# Onsager's bound, improved by the squares of the random-phase approximation: one S–S σ bond and one lone pair of S₃ as a flat ring with equal angles and spacing 2.10 Å

S₃, as a flat ring with equal angles and spacing 2.10 Å. We keep 4 electrons in 3 localized RHF/cc-pVDZ orbitals, and freeze the other 44. Filled in the mean field: 1 = σ(S1–S3), 2 = p(S3). Empty: 3 = σ*(S1–S3).

H = Σ h_pq E_pq + ½ Σ (pq|rs) (E_pq E_rs − δ_qr E_ps), where E_pq = a†_p↑ a_q↑ + a†_p↓ a_q↓. It is defined by these rounded integrals, in millihartree, with h_pq = h_qp and (pq|rs) = (qp|rs) = (rs|pq). Any others are zero.
h11 = −1894, h22 = −1603, h33 = −1306, h13 = 163
(11|11) = 514, (11|22) = 363, (11|33) = 425, (22|22) = 477, (22|33) = 345, (33|33) = 399
(12|12) = 19, (13|13) = 106, (23|23) = 17
(22|13) = −89
(12|23) = −16

Proved bounds are rounded outwards, the gaps between them come from the printed numbers, and a number after “at most” is rounded up. Means, estimates and other approximate numbers below are rounded one at a time, so a list of them can miss its exact total in the last digit, and one that shows as zero may just be small. The bounds and gains that are used to compare choices come from unrounded coefficients, so a proof with rounded ones can differ from them. Choices that are combined are tuned again together, so their gains do not simply add.

The aim is to bound the lowest energy E of 4 electrons from below, by writing H as nonnegative operators plus a one-electron operator. Write E12 for E_pq with p = 1 and q = 2, n1 = E11, T12 = E12 + E21 and |A|² = A†A.

## The repulsion as a sum of squares

Measure the densities from their mean-field values: δn1 = n1 − 2, δn2 = n2 − 2 and δn3 = n3. Let X_pq be δn_p for p = q and T_pq for p < q, and W = ½ Σ (pq|rs) X_pq X_rs, summed over p ≤ q and r ≤ s. Then H − W = Σ h_pq E_pq + J − S. Here J is the mean field's Hartree potential less its Hartree energy, and S = ½ Σ (pr|rq) E_pq is the self-interaction:
J = −3434 + 1754 n1 + 1680 n2 + 1540 n3 − 178 T13
S = 319.5 n1 + 256.5 n2 + 261 n3 − 8 T13

Completing the square in each X in turn (a Cholesky factorization) writes W as a sum of squares of Hermitian operators, whose weights are all positive: δn1 257, δn2 110, δn3 19, T12 9.5, T13 31, T23 1.8. Dropping W, as Onsager did, leaves
H ≥ −3434 − 459.5 n1 − 179.5 n2 − 27 n3 − 7 T13
A one-electron operator is least when the lowest eigenvectors of its matrix are filled with two electrons each. Its eigenvalues, rounded down, are −459.7, −179.5 and −26.9, so E ≥ −3434 − 2·459.7 − 2·179.5 = −4712.4. Here and below, weights and slacks are shown rounded, but the weights' signs and the bounds on the eigenvalues were checked in exact arithmetic.

## A trial state

H is small enough to diagonalize numerically, so we use the ground state and its energy to choose a short trial state, allowing up to seven configurations and 26 determinants in all. For an upper bound, mix these configurations, where |220⟩ means a†_1↑ a†_1↓ a†_2↑ a†_2↓ acting on the vacuum, and so on:
φ1 = |220⟩
φ2 = |022⟩
The determinant |220⟩ has the energy −2·1894 − 2·1603 + 514 + 477 + 4·363 − 2·19 = −4589. By the Slater–Condon rules, the lower triangle of ⟨φi|H + 4589|φj⟩ is
φ1: 0
φ2: 106, 993
Take ψ = 10 φ1 − φ2. Then ⟨ψ|H + 4589|ψ⟩ = −1127 and ⟨ψ|ψ⟩ = 101, so E ≤ −4589 − 1127/101 ≤ −4600.1.

## Where the slack is

Dropping W treats every X as if it could stay at zero. But in |220⟩ a transition density T_ia, from an orbital i to an emptier orbital a, has ⟨T_ia²⟩ = n_i − n_a, so the loss should be near ½ Σ (n_i − n_a)(ia|ia) = 106 + 17 = 123. The bounds are in fact about 112.3 apart, of which ⟨W⟩ in ψ is 103.3, and 9.0 is the one-electron operator's mean in ψ above its minimum.

## Squares that nearly vanish on the ground state

The de-excitation E_ia gives zero on the mean-field state, so a square built around it wastes little. With a little T_ia added, w E_ia + c T_ia = (w + c) E_ia + c E_ai has the form of an annihilation operator of the random-phase approximation. For any C = Σ c_pq X_pq and w > 0,
|w E_ia + C|²/w = w E_ai E_ia + ½ (T_ia C + C T_ia) + C²/w + ½ [E_ai − E_ia, C].
The two middle terms come out of W. The commutator is a one-electron operator, by [E_pq, E_rs] = δ_qr E_ps − δ_ps E_rq. The first term has to be paid for by the gap between the two orbitals' levels, which are the coefficients of n_i and n_a in the bound on H above. The operator E_ai E_ia is at most 2, and vanishes if a is empty or i is full, so for any split w = u + v with u, v ≥ 0,
2u (2 − n_i) + 2v n_a − w E_ai E_ia ≥ 0.
Subtracting this from H raises level i by 2u and lowers level a by 2v. For an estimate take C = c T_ia alone. It uses up the term ½ K T_ia² of W, where K = (ia|ia), when c + c²/w = K/2, and its commutator c (n_a − n_i) then gains c for each electron that i has more than a. The levels meet when 2w + 2c reaches their gap Δ, which gives c = KΔ/(2K + 2Δ).

| excitation i → a | K | Δ | c | w | estimated gain |
| --- | --- | --- | --- | --- | --- |
| 1 → 3 | 106 | 432.5 | 42.6 | 174 | 85 |
| 2 → 3 | 17 | 152.5 | 7.6 | 69 | 15 |

Excitations that share an orbital have to share its distance from the Fermi level, so begin with the best set that share none, leaving out any that gains under a tenth as much as the largest. That is 1 → 3 alone, for an estimated gain of 85. Once T_ia² is used up, W can stay positive only if its other terms with T_ia go too. So each further X_pq enters C with about (ia|pq)/(1 + 2c/w), less whatever any other squares already take of that coupling. Since all the levels have to fit around one Fermi level, we take w and its split into u and v from a numerical optimization of every coefficient, and then tune them to suit this rule for C.

For 1 → 3 take u = 120 and v = 34:
480 − 240 n1 + 68 n3 − 154 E31E13 ≥ 0
|154 E13 + C13|²/154 ≥ 0, with C13 = 41.7 T13 − 58 δn2
½ [E31 − E13, C13] = −41.7 n1 + 41.7 n3

Subtract all these nonnegative operators from H. An exact Cholesky factorization confirms that what remains of W is still a sum of squares. Its terms in the T_ia² are roughly
0.0085 T13² + 8.5 T23²
Dropping it leaves
H ≥ −3914 − 177.8 n1 − 179.5 n2 − 136.7 n3 − 7 T13
Its eigenvalues, rounded down, are −179.5, −179 and −135.6, so E ≥ −3914 − 2·179.5 − 2·179 = −4631.

The lower bound is at most 30.9 below the upper bound. Evaluating each nonnegative part in ψ shows where that slack lies.

| part | slack |
| --- | --- |
| the bound on E31E13 | 3.0 |
| the square for 1 → 3 | 6.3 |
| what remains of W | 18.3 |
| the one-electron part | 3.2 |
| rounding of the total and of the rows above | 0.1 |

## What to add next

- A square for another excitation takes its exchange integral out of W, but competes for the same gaps.
- The bound on E_ai E_ia is loose when both electrons have moved from i to a. Squares of pair operators can put that slack to use. A plain square leaves a loss of K − 2c = K²/(K + Δ), which is roughly twice the pair's true correlation energy, so they should win back about half of that.
- Any sum q of the δn is an integer, so q(q + 1) ≥ 0 and q(q − 1) ≥ 0. Subtracting a multiple of the first spends some of W to lower those orbitals' levels, and of the second to raise them, which can leave more room for u and v.
- A leftover term in T_ia lets the one-electron part mix i and a without paying any repulsion. Centring the squares on another density adds that density's potential, which can cancel the term.

With every coefficient optimized numerically, the inequalities used so far would give about −4630.0. The table has a selection of candidates. The last column is how much each candidate would add to that, optimized in the same way (computed, not proved).

| candidate | evidence | gain |
| --- | --- | --- |
| a square for 2 → 3 | what remains of W's T23² term is 17 in ψ, and level 3 is now 43 above level 2 | 17.5 |
| pair squares for 1 → 3 | ½ K²/(K + Δ) ≈ 10.4 | 8.5 |
| a downward shift of levels 1 and 3 | now at −178 and −137 | 0.0 |
| an upward shift of levels 1 and 3 | now at −178 and −137 | 0.0 |
| new centres | T13 has the coefficient −7, and level 3 is now 41 above level 1 | 3.1 |

Go through the best candidates in order of gain, keeping each that still adds enough to those already kept, up to three now and two more in a second and last round. What counts as enough is set afresh in each round, from its best gain and the distance to the upper bound. Take a square for 2 → 3 and pair squares for 1 → 3, for a bound of about −4604.4.

After that the others would add: a downward shift of levels 1 and 3, 0.0; an upward shift of levels 1 and 3, 0.8; new centres, 0.1.

Take an upward shift of levels 1 and 3 as well, for a bound of about −4603.6.

## The improved proof

Start again from Onsager's form of H, with new weights and with operators D in place of the C. The weights are found as before, and the D follow the same rule as the C. With that rule and the rounding, the proof can fall short of the optimized bound.

With the pair operator P_p = a_p↓ a_p↑, the bound on E_ai E_ia still holds after subtracting 2u |P_i†|² + 2v |P_a|². Put in their place 2u |P_i† + t P_a†|² + 2v |P_a + t P_i|², which nearly vanish if −t is near the amplitude for moving the pair from i to a. Since 2 (P_a†P_i + P_i†P_a) = T_ia² − 2 E_ai E_ia + n_a − n_i, 2|P_i|² ≤ n_i and 2|P_a†|² ≤ 2 − n_a, that gives
2u (2 − n_i) + 2v n_a + ½ s (T_ia² + n_a − n_i) + u t² (2 − n_a) + v t² n_i − w E_ai E_ia ≥ 0,
where s = 2 (u + v) t and w = u + v + s. We round u t² and v t² up.

For 1 → 3 take u = 160, v = 0 and s = 40, so that t ≈ 0.13:
645 − 340 n1 + 17.5 n3 + 20 T13² − 200 E31E13 ≥ 0
|200 E13 + D13|²/200 ≥ 0, with D13 = 28.8 T13 − 69 δn2
½ [E31 − E13, D13] = −28.8 n1 + 28.8 n3

For 2 → 3 take u = 74 and v = 0:
296 − 148 n2 − 74 E32E23 ≥ 0
|74 E23 + D23|²/74 ≥ 0, with D23 = 7.6 T23 − 13 T12
½ [E32 − E23, D23] = −7.6 n2 + 7.6 n3 − 6.5 T13

To shift the levels take
59(δn1 + δn3)(δn1 + δn3 − 1) ≥ 0

Subtract all these nonnegative operators from H. An exact Cholesky factorization confirms that what remains of W is still a sum of squares. Its terms in the T_ia² are roughly
0.053 T13² + 0.12 T23²
Dropping it leaves
H ≥ −4493 − 31.7 n1 − 23.9 n2 − 21.9 n3 − 0.5 T13
Its eigenvalues, rounded down, are −31.8, −23.9 and −21.9, so E ≥ −4493 − 2·31.8 − 2·23.9 = −4604.4.

The lower bound is at most 4.3 below the upper bound. Evaluating each nonnegative part in ψ shows where that slack lies.

| part | slack |
| --- | --- |
| the bound on E31E13 | 0.2 |
| the square for 1 → 3 | 0.3 |
| the bound on E32E23 | 0.0 |
| the square for 2 → 3 | 1.6 |
| 59(δn1 + δn3)(δn1 + δn3 − 1) | 0.0 |
| what remains of W | 1.7 |
| the one-electron part | 0.4 |
| rounding of the total and of the rows above | 0.1 |

## Result

So −4604.4 ≤ E ≤ −4600.1 is proved for this Hamiltonian. The window is 4.3 millihartree wide, against the 11.1 by which the upper bound lies below the mean-field determinant. Diagonalizing in floating point gives E ≈ −4600.6, which isn't part of the proof.

# The same method for one S–S σ bond and one lone pair of S₃ as a flat ring with equal angles and spacing 2.35 Å

S₃, as a flat ring with equal angles and spacing 2.35 Å. We keep 4 electrons in 3 localized RHF/cc-pVDZ orbitals, and freeze the other 44. Filled in the mean field: 1 = σ(S1–S3), 2 = p(S3). Empty: 3 = σ*(S1–S3).

H = Σ h_pq E_pq + ½ Σ (pq|rs) (E_pq E_rs − δ_qr E_ps), where E_pq = a†_p↑ a_q↑ + a†_p↓ a_q↓. It is defined by these rounded integrals, in units of 10 millihartree, with h_pq = h_qp and (pq|rs) = (qp|rs) = (rs|pq). Any others are zero.
h11 = −167, h22 = −156, h33 = −129, h13 = 18
(11|11) = 45, (11|22) = 34, (11|33) = 39, (22|22) = 48, (22|33) = 33, (33|33) = 38
(12|12) = 2, (13|13) = 11, (23|23) = 2
(22|13) = −10
(12|23) = −1

The aim is to bound the lowest energy E of 4 electrons from below, by writing H as nonnegative operators plus a one-electron operator.

## The repulsion as a sum of squares

Measure the densities from their mean-field values: δn1 = n1 − 2, δn2 = n2 − 2 and δn3 = n3. Then H − W = Σ h_pq E_pq + J − S.
J = −322 + 158 n1 + 164 n2 + 144 n3 − 20 T13
S = 29 n1 + 26 n2 + 25.5 n3 − 0.5 T13

Completing the square in each X in turn (a Cholesky factorization) writes W as a sum of squares of Hermitian operators, whose weights are all positive: δn1 23, δn2 11, δn3 1.8, T12 1.0, T13 2.9, T23 0.75. Dropping W, as Onsager did, leaves
H ≥ −322 − 38 n1 − 18 n2 − 10.5 n3 − 1.5 T13
Its eigenvalues, rounded down, are −38.09, −18 and −10.42, so E ≥ −322 − 2·38.09 − 2·18 = −434.18.

## A trial state

H is small enough to diagonalize numerically, so we use the ground state and its energy to choose a short trial state, allowing up to seven configurations and 26 determinants in all. For an upper bound, mix these configurations, where |220⟩ means a†_1↑ a†_1↓ a†_2↑ a†_2↓ acting on the vacuum, and so on:
φ1 = |220⟩
φ2 = |022⟩
φ3 = |202⟩
The determinant |220⟩ has the energy −2·167 − 2·156 + 45 + 48 + 4·34 − 2·2 = −421. By the Slater–Condon rules, the lower triangle of ⟨φi|H + 421|φj⟩ is
φ1: 0
φ2: 11, 65
φ3: 2, 2, 46
Take ψ = 50 φ1 − 8 φ2 − 2 φ3. Then ⟨ψ|H + 421|ψ⟩ = −4792 and ⟨ψ|ψ⟩ = 2568, so E ≤ −421 − 4792/2568 ≤ −422.86.

## Where the slack is

Dropping W treats every X as if it could stay at zero. But in |220⟩ a transition density T_ia, from an orbital i to an emptier orbital a, has ⟨T_ia²⟩ = n_i − n_a, so the loss should be near ½ Σ (n_i − n_a)(ia|ia) = 11 + 2 = 13. The bounds are in fact about 11.32 apart, of which ⟨W⟩ in ψ is 9.74, and 1.57 is the one-electron operator's mean in ψ above its minimum. Rounding accounts for the remaining 0.01.

## Squares that nearly vanish on the ground state

| excitation i → a | K | Δ | c | w | estimated gain |
| --- | --- | --- | --- | --- | --- |
| 1 → 3 | 11 | 27.5 | 3.93 | 9.8 | 7.9 |
| 2 → 3 | 2 | 7.5 | 0.8 | 3.0 | 1.6 |

Excitations that share an orbital have to share its distance from the Fermi level, so begin with the best set that share none, leaving out any that gains under a tenth as much as the largest. That is 1 → 3 alone, for an estimated gain of 7.9. Once T_ia² is used up, W can stay positive only if its other terms with T_ia go too. So each further X_pq enters C with about (ia|pq)/(1 + 2c/w), less whatever any other squares already take of that coupling.

For 1 → 3 take u = 6.9 and v = 0.3:
27.6 − 13.8 n1 + 0.6 n3 − 7.2 E31E13 ≥ 0
|7.2 E13 + C13|²/7.2 ≥ 0, with C13 = 3.64 T13 − 5 δn2
½ [E31 − E13, C13] = −3.64 n1 + 3.64 n3

Subtract all these nonnegative operators from H. An exact Cholesky factorization confirms that what remains of W is still a sum of squares. Its terms in the T_ia² are roughly
0.020 T13² + 1.0 T23²
Dropping it leaves
H ≥ −349.6 − 20.56 n1 − 18 n2 − 14.74 n3 − 1.5 T13
Its eigenvalues, rounded down, are −20.93, −18 and −14.38, so E ≥ −349.6 − 2·20.93 − 2·18 = −427.46.

The lower bound is at most 4.60 below the upper bound.

| part | slack |
| --- | --- |
| the bound on E31E13 | 0.36 |
| the square for 1 → 3 | 1.00 |
| what remains of W | 2.19 |
| the one-electron part | 1.04 |
| rounding of the total and of the rows above | 0.01 |

## What to add next

With every coefficient optimized numerically, the inequalities used so far would give about −427.28. The table has a selection of candidates. The last column is how much each candidate would add to that, optimized in the same way (computed, not proved).

| candidate | evidence | gain |
| --- | --- | --- |
| a square for 2 → 3 | what remains of W's T23² term is 1.8 in ψ, and level 3 is now 3.3 above level 2 | 1.53 |
| pair squares for 1 → 3 | ½ K²/(K + Δ) ≈ 1.57 | 1.09 |
| an upward shift of levels 1 and 3 | now at −20.6 and −14.7 | 0.00 |
| a downward shift of level 2 | now at −18.0 | 0.00 |
| new centres | T13 has the coefficient −1.5, and level 3 is now 5.8 above level 1 | 1.08 |

Take a square for 2 → 3, pair squares for 1 → 3 and new centres, for a bound of about −423.82.

After that the others would add: an upward shift of levels 1 and 3, 0.26; a downward shift of level 2, 0.27.

Take a downward shift of level 2 as well, for a bound of about −423.55. We also tried an upward shift of levels 1 and 3 on top of that, but the gain was only 0.01.

## The improved proof

Start again from Onsager's form of H, with new weights and with operators D in place of the C.

For 1 → 3 take u = 8.8, v = 0 and s = 3.4, so that t ≈ 0.19:
35.86 − 19.3 n1 + 1.37 n3 + 1.7 T13² − 12.2 E31E13 ≥ 0
|12.2 E13 + D13|²/12.2 ≥ 0, with D13 = 3.04 T13 − 6.67 δn2
½ [E31 − E13, D13] = −3.04 n1 + 3.04 n3

For 2 → 3 take u = 4.1 and v = 0:
16.4 − 8.2 n2 − 4.1 E32E23 ≥ 0
|4.1 E23 + D23|²/4.1 ≥ 0, with D23 = 0.83 T23 − 0.71 T12
½ [E32 − E23, D23] = −0.83 n2 + 0.83 n3 − 0.355 T13

To shift the levels take
6 δn2(δn2 + 1) ≥ 0

To recentre, replace each X by X − x in the D and in what remains of W, and each E_ia in its square by E_ia − x_ia/2. These squares stay nonnegative, and the commutators don't change. The x are tuned numerically along with the weights, and x_ia tends to have the opposite sign to the leftover coefficient of T_ia:
−0.08 for δn1, −0.04 for δn2, 0.12 for δn3, 0.06 for T13
The old squares minus the new ones is linear in the X, and joins the one-electron part. It is Σ (pq|rs) x_pq (X_rs − ½ x_rs) + ½ Σ (w − 2s) x_ia (T_ia − ½ x_ia), less 2λ q(x)(q − ½ q(x)) for each shift λ q(q ± 1), where q(x) is q at X = x. That comes to
2.08894 − 0.28 n1 − 0.8 n2 + 0.12 n3 + 1.222 T13

Subtract all these nonnegative operators from H. An exact Cholesky factorization confirms that what remains of W is still a sum of squares. Its terms in the T_ia² are roughly
0.0025 T13² + 0.0020 T23²
Dropping it leaves
H ≥ −360.17106 − 15.94 n1 − 15.77 n2 − 15.62 n3 + 0.077 T13
Its eigenvalues, rounded down, are −15.96, −15.77 and −15.61, so E ≥ −360.17106 − 2·15.96 − 2·15.77 = −423.63106.

The lower bound is at most 0.78 below the upper bound.

| part | slack |
| --- | --- |
| the bound on E31E13 | 0.02 |
| the square for 1 → 3 | 0.13 |
| the bound on E32E23 | 0.01 |
| the square for 2 → 3 | 0.20 |
| 6 δn2(δn2 + 1) | 0.02 |
| what remains of W | 0.32 |
| the one-electron part | 0.06 |
| rounding of the total and of the rows above | 0.02 |

## Result

So, rounding outwards, −423.64 ≤ E ≤ −422.86 is proved for this Hamiltonian. The window is 0.78 wide (about 7.8 millihartree), against the 1.86 by which the upper bound lies below the mean-field determinant. Diagonalizing in floating point gives E ≈ −422.90, which isn't part of the proof.

# The same method for one S–S σ bond and one lone pair of S₃ as a flat ring with equal angles and spacing 3.00 Å

S₃, as a flat ring with equal angles and spacing 3.00 Å. We keep 4 electrons in 3 localized RHF/cc-pVDZ orbitals, and freeze the other 44. Filled in the mean field: 1 = σ(S1–S3), 2 = p(S3). Empty: 3 = σ*(S1–S3). The exchange integrals (pq|pq) listed below are rounded up, to keep the repulsion positive.

H = Σ h_pq E_pq + ½ Σ (pq|rs) (E_pq E_rs − δ_qr E_ps), where E_pq = a†_p↑ a_q↑ + a†_p↓ a_q↓. It is defined by these rounded integrals, in units of 10 millihartree, with h_pq = h_qp and (pq|rs) = (qp|rs) = (rs|pq). Any others are zero.
h11 = −135, h22 = −149, h33 = −123, h13 = 22
(11|11) = 35, (11|22) = 30, (11|33) = 34, (22|22) = 48, (22|33) = 31, (33|33) = 35
(12|12) = 2, (13|13) = 13, (23|23) = 2
(22|13) = −12
(12|23) = −1

The aim is to bound the lowest energy E of 4 electrons from below, by writing H as nonnegative operators plus a one-electron operator.

## The repulsion as a sum of squares

Measure the densities from their mean-field values: δn1 = n1 − 2, δn2 = n2 − 2 and δn3 = n3. Then H − W = Σ h_pq E_pq + J − S.
J = −286 + 130 n1 + 156 n2 + 130 n3 − 24 T13
S = 25 n1 + 26 n2 + 25 n3 − 0.5 T13

Completing the square in each X in turn (a Cholesky factorization) writes W as a sum of squares of Hermitian operators, whose weights are all positive: δn1 18, δn2 11, δn3 0.91, T12 1.0, T13 3.0, T23 0.75. Dropping W, as Onsager did, leaves
H ≥ −286 − 30 n1 − 19 n2 − 18 n3 − 1.5 T13
Its eigenvalues, rounded down, are −30.19, −19 and −17.82, so E ≥ −286 − 2·30.19 − 2·19 = −384.38.

## A trial state

H is small enough to diagonalize numerically, so we use the ground state and its energy to choose a short trial state, allowing up to seven configurations and 26 determinants in all. For an upper bound, mix these configurations, where |220⟩ means a†_1↑ a†_1↓ a†_2↑ a†_2↓ acting on the vacuum, and so on:
φ1 = |220⟩
φ2 = |022⟩
The determinant |220⟩ has the energy −2·135 − 2·149 + 35 + 48 + 4·30 − 2·2 = −369. By the Slater–Condon rules, the lower triangle of ⟨φi|H + 369|φj⟩ is
φ1: 0
φ2: 13, 28
Take ψ = 10 φ1 − 4 φ2. Then ⟨ψ|H + 369|ψ⟩ = −592 and ⟨ψ|ψ⟩ = 116, so E ≤ −369 − 592/116 ≤ −374.10.

## Where the slack is

Dropping W treats every X as if it could stay at zero. But in |220⟩ a transition density T_ia, from an orbital i to an emptier orbital a, has ⟨T_ia²⟩ = n_i − n_a, so the loss should be near ½ Σ (n_i − n_a)(ia|ia) = 13 + 2 = 15. The bounds are in fact about 10.28 apart, of which ⟨W⟩ in ψ is 6.59, and 3.69 is the one-electron operator's mean in ψ above its minimum.

## Squares that nearly vanish on the ground state

| excitation i → a | K | Δ | c | w | estimated gain |
| --- | --- | --- | --- | --- | --- |
| 1 → 3 | 13 | 12 | 3.1 | 2.9 | 6.2 |
| 2 → 3 | 2 | 1 | 0.33 | 0.2 | 0.7 |

Excitations that share an orbital have to share its distance from the Fermi level, so begin with the best set that share none, leaving out any that gains under a tenth as much as the largest. That is 1 → 3 alone, for an estimated gain of 6.2. Once T_ia² is used up, W can stay positive only if its other terms with T_ia go too. So each further X_pq enters C with about (ia|pq)/(1 + 2c/w), less whatever any other squares already take of that coupling.

For 1 → 3 take u = 2.2 and v = 0:
8.8 − 4.4 n1 − 2.2 E31E13 ≥ 0
|2.2 E13 + C13|²/2.2 ≥ 0, with C13 = 2.83 T13 − 3.4 δn2
½ [E31 − E13, C13] = −2.83 n1 + 2.83 n3

Subtract all these nonnegative operators from H. An exact Cholesky factorization confirms that what remains of W is still a sum of squares. Its terms in the T_ia² are roughly
0.030 T13² + 1.0 T23²
Dropping it leaves
H ≥ −294.8 − 22.77 n1 − 19 n2 − 20.83 n3 − 1.5 T13
Its eigenvalues, rounded down, are −23.59, −20.02 and −19, so E ≥ −294.8 − 2·23.59 − 2·20.02 = −382.02.

The lower bound is at most 7.92 below the upper bound.

| part | slack |
| --- | --- |
| the bound on E31E13 | 0.61 |
| the square for 1 → 3 | 0.52 |
| what remains of W | 2.57 |
| the one-electron part | 4.22 |

## What to add next

With every coefficient optimized numerically, the inequalities used so far would give about −382.00. The table has a selection of candidates. The last column is how much each candidate would add to that, optimized in the same way (computed, not proved).

| candidate | evidence | gain |
| --- | --- | --- |
| a square for 2 → 3 | what remains of W's T23² term is 1.7 in ψ, and level 3 is now 1.8 below level 2 | 0.34 |
| pair squares for 1 → 3 | ½ K²/(K + Δ) ≈ 3.38 | 0.00 |
| an upward shift of levels 1 and 3 | now at −22.8 and −20.8 | 2.20 |
| a downward shift of level 2 | now at −19.0 | 2.20 |
| new centres | T13 has the coefficient −1.5, and level 3 is now 1.9 above level 1 | 4.19 |

Take new centres, for a bound of about −377.81. We also tried an upward shift of levels 1 and 3 and a downward shift of level 2, each on top of that, but the gains were only 0.04 and 0.04.

After that the others would add: a square for 2 → 3, 0.52; pair squares for 1 → 3, 1.04; an upward shift of levels 1 and 3, 0.04; a downward shift of level 2, 0.04.

Take pair squares for 1 → 3 and a square for 2 → 3 as well, for a bound of about −376.37.

## The improved proof

Start again from Onsager's form of H, with new weights and with operators D in place of the C.

For 1 → 3 take u = 2.1, v = 0 and s = 2, so that t ≈ 0.48:
9.36 − 5.2 n1 + 0.52 n3 + T13² − 4.1 E31E13 ≥ 0
|4.1 E13 + D13|²/4.1 ≥ 0, with D13 = 3.12 T13 − 4.8 δn2
½ [E31 − E13, D13] = −3.12 n1 + 3.12 n3

For 2 → 3 take u = 0.3 and v = 0:
1.2 − 0.6 n2 − 0.3 E32E23 ≥ 0
|0.3 E23 + D23|²/0.3 ≥ 0, with D23 = 0.41 T23 − 0.3 T12
½ [E32 − E23, D23] = −0.41 n2 + 0.41 n3 − 0.15 T13

To recentre, replace each X by X − x in the D and in what remains of W, and each E_ia in its square by E_ia − x_ia/2. The x are tuned numerically along with the weights, and x_ia tends to have the opposite sign to the leftover coefficient of T_ia:
−0.28 for δn1, −0.28 for δn2, 0.58 for δn3, −0.16 for T13
The old squares minus the new ones is linear in the X, and joins the one-electron part. It is Σ (pq|rs) x_pq (X_rs − ½ x_rs) + ½ Σ (w − 2s) x_ia (T_ia − ½ x_ia). That comes to
0.27396 + 1.52 n1 − 1.94 n2 + 2.1 n3 + 1.272 T13

Subtract all these nonnegative operators from H. An exact Cholesky factorization confirms that what remains of W is still a sum of squares. Its terms in the T_ia² are roughly
0.0058 T13² + 0.030 T23²
Dropping it leaves
H ≥ −296.28604 − 20.16 n1 − 19.93 n2 − 19.95 n3 − 0.078 T13
Its eigenvalues, rounded down, are −20.19, −19.93 and −19.93, so E ≥ −296.28604 − 2·20.19 − 2·19.93 = −376.52604.

The lower bound is at most 2.43 below the upper bound.

| part | slack |
| --- | --- |
| the bound on E31E13 | 0.03 |
| the square for 1 → 3 | 0.09 |
| the bound on E32E23 | 0.00 |
| the square for 2 → 3 | 1.05 |
| what remains of W | 1.14 |
| the one-electron part | 0.12 |

## Result

So, rounding outwards, −376.53 ≤ E ≤ −374.10 is proved for this Hamiltonian. The window is 2.43 wide (about 24 millihartree), against the 5.1 by which the upper bound lies below the mean-field determinant. Diagonalizing in floating point gives E ≈ −374.16, which isn't part of the proof.